The transverse-field Ising model on a 10-site fragment of the kagome lattice, at Γ = 4

With Pauli matrices on 10 sites, H = C − Γ Σ Xᵢ and C = Σ J ZᵢZⱼ over 13 bonds:
J = −1 on 1–2, 2–4, 2–5, 3–6, 3–7, 4–5, 5–6, 5–8, 6–7, 6–8, 8–9, 8–10, 9–10
Bound the lowest energy E₀.

Bounds are rounded outwards (lower ones down, upper ones up), and the values g(b) are rounded down before they are summed. Errors come from the printed bounds.

C is least, −13, in 2 configurations, such as all up. So −13 − 10×4 = −53 ≤ E₀ ≤ −40, the energy with every X = 1. Give each site half of its bonds' energy, of size at most ½Σ|J|. Xᵢ anticommutes with that, so E₀ ≥ −√(4² + 0.5²) − 5×√(4² + 1²) − √(4² + 1.5²) − 3×√(4² + 2²) ≥ −42.336.

No off-diagonal element is positive, so E₀ ≥ min Hψ/ψ over configurations, for any ψ > 0 (Barta). Take ψ = r^(C/2) with r = 0.875. If flipping site i raises C by 2bᵢ, then Hψ/ψ = Σ g(bᵢ) with g(b) = −b/2 − 4×0.875ᵇ, which is at least −4.345 at b = 4, −4.18 at 3, −4.063 at 2, −4 at 1, −4 at 0, −4.072 at −1, −4.225 at −2, −4.471 at −3, −4.824 at −4. The worst configuration at each value of C:
C | configurations | down spins of the worst | Hψ/ψ
−13 | 2 | {} | 3g(4) + g(3) + 5g(2) + g(1) ≥ −41.53
−11 | 2 | {1} | 3g(4) + 5g(2) + g(1) + g(−1) ≥ −41.422
−9 | 24 | {3} | 2g(4) + g(3) + 4g(2) + g(1) + g(0) + g(−2) ≥ −41.347
−7 | 24 | {2} | 2g(4) + 5g(2) + g(0) + g(−1) + g(−3) ≥ −41.548
−5 | 108 | {6} | g(3) + 5g(2) + g(1) + 2g(0) + g(−4) ≥ −41.319
−3 | 108 | {2,3} | g(4) + 4g(2) + 2g(0) + g(−1) + g(−2) + g(−3) ≥ −41.365
−1 | 216 | {3,8} | g(3) + 2g(2) + g(1) + 4g(0) + g(−2) + g(−4) ≥ −41.355
1 | 216 | {2,6} | 3g(2) + 4g(0) + g(−1) + g(−3) + g(−4) ≥ −41.556
3 | 162 | {3,4,8} | 2g(1) + 5g(0) + 2g(−2) + g(−4) ≥ −41.274
5 | 162 | {2,3,8} | 6g(0) + g(−1) + g(−2) + g(−3) + g(−4) ≥ −41.592
So Barta's bound is E₀ ≥ −41.592.

The eigenvector certifies −40.91819 ≤ E₀ ≤ −40.91818. It has mean X ≈ 0.97, and weight ≈ 0.011 on the 2 minima of C. Optimized Barta and Rayleigh bounds, with sizes counted after symmetry, and errors from that upper end relative to the 0.91818 that it gains below −40:
  log ψ ∝ C (1 parameter): −41.561 (70%) and −40.9117 (0.71%)
  a weight per bond (8 parameters): −41.442 (57%) and −40.9120 (0.67%)
  + ZᵢZⱼ at distance 2 (14 parameters): −41.094 (19%) and −40.91798 (0.022%)
  + all ZᵢZⱼ (19 parameters): −40.984 (7.2%) and −40.91812 (<0.01%)
  + any function of each bᵢ (24 parameters): −40.929 (1.2%) and −40.91817 (<0.01%)
Minimizing ⟨H⟩ subject only to ⟨O†O⟩ ≥ 0 needs no enumeration. It gives −40.938 (2.2%; 63 moments) with O spanned by 1 and single Paulis, −40.938 (2.2%; 126 moments) with bond ZZ too and −40.91826 (<0.01%; 630 moments, 0.5 s) with all bond strings.

The two simple lower bounds at other fields, each retuned:
Γ | anticommutation ≥ | r | Barta ≥ | E₀ ≤
0.25 | −13.29 | 0.43 | −13.39 | −13.14
1 | −16.71 | 0.627 | −16.31 | −15.26
3 | −33.03 | 0.836 | −32.16 | −31.28
10 | −100.97 | 0.9497 | −100.59 | −100.34